Frustrating spins 1 and 5/2 on a polyhedron of 4 triangles and 3 quadrilaterals

Sites 1, 3…7 have spin s = 1; site 2 has spin s = 5/2. H = Σ J Sᵢ·Sⱼ over 12 bonds:
J = 1 on 1–4, 1–7, 3–4, 3–5, 5–6, 6–7
J = −1 on 1–2, 2–3, 2–6
J = x on 4–5, 4–7, 5–7
As x rises from 0, bound the first point x* at which the ground state's total spin changes.

Bounds are rounded outwards (lower ones down, upper ones up), and the intercepts and slopes of the states' lines are rounded up. Percentages come from the printed bounds.

Write H = A + xB. For x ≤ 0, Lieb–Mattis applies to the sublattices {1,2,3,6} and {4,5,7}, of spins 3×1 + 5/2 = 11/2 and 3×1 = 3, so S = 5/2. Let E be the lowest energy with S = 5/2, and F that of the other 8 sectors. Certified diagonalization (<0.1 s) gives, at x = 0:
S | multiplets | energy ≥ | slope ⟨B⟩ ≤
1/2 | 69 | −5.538 | 2.767
3/2 | 120 | −10.438 | 2.796
5/2 | 140 | −15.097 | 2.840
7/2 | 126 | −13.938 | 2.851
9/2 | 90 | −12.382 | 2.870
11/2 | 50 | −10.387 | 2.898
The 3 sectors left out have energy ≥ −7.919.

Split B into solvable pieces, with S(…) summing spins:
  0.5 S(4,5,7)² ≥ 0
Subtract the squares' s(s+1) terms, 1.5×2 = 3. So B ≥ −3. By Weyl, F ≥ −13.938 − 3x while E's state at x = 0 gives E ≤ −15.096 + 2.84x, so x* ≥ 1.158/5.84 ≥ 0.198.

E and F are concave, so they lie above their chords and below their states' lines ⟨A⟩ + x⟨B⟩. The spin holds while one of E's lines is under F's chords, and has changed once one of F's lines is under E's chords. A coarse scan first finds the spin changed at x = 1, so start there.
x = 1: E ≥ −12.376 with line −14.896 + 2.522x, and F ≥ −12.989 (S = 7/2) with line −12.729 − 0.259x.
  −15.096 + 2.84x minus F's chord is −1.158 at 0 and 0.733 at 1, so x* ≥ 1×1.158/1.891 ≥ 0.61.
  −12.729 − 0.259x minus E's chord is 2.368 at 0 and −0.612 at 1, so x* ≤ 1×2.368/2.98 ≤ 0.80.
x = 0.7: E ≥ −13.157 with line −15.028 + 2.675x, and F ≥ −12.92 (S = 7/2) with line −12.775 − 0.205x.
  [0, 0.7] is safe: at worst, at 0.7, −13.155 < −12.920.
  −15.028 + 2.675x minus F's chord is −0.2355 at 0.7 and 0.636 at 1, so x* ≥ 0.7 + 0.3×0.2355/0.8715 ≥ 0.7810.
  −12.775 − 0.205x minus E's chord is 0.2385 at 0.7 and −0.604 at 1, so x* ≤ 0.7 + 0.3×0.2385/0.8425 ≤ 0.7850.
x = 0.787: E ≥ −12.9256 with line −15.002 + 2.6385x, and F ≥ −12.9378 (S = 7/2) with line −12.7649 − 0.2196x.
  −15.002 + 2.6385x minus F's chord is −0.23505 at 0.7 and 0.0122995 at 0.787, so x* ≥ 0.7 + 0.087×0.23505/0.2473495 ≥ 0.7826.
  −12.7649 − 0.2196x minus E's chord is 0.23838 at 0.7 and −0.0121252 at 0.787, so x* ≤ 0.7 + 0.087×0.23838/0.2505052 ≤ 0.7828.

So 0.7826 ≤ x* ≤ 0.7828. The width is 0.026% of the lower end, and Weyl's bound reached 25% of that end. Classical spins start to cant near 0.593. Further diagonalization finds a ground state with S = 7/2 at x = 0.785 and 1; S = 9/2 at x = 1.5 and 2; S = 11/2 at x = 3, 5 and 10.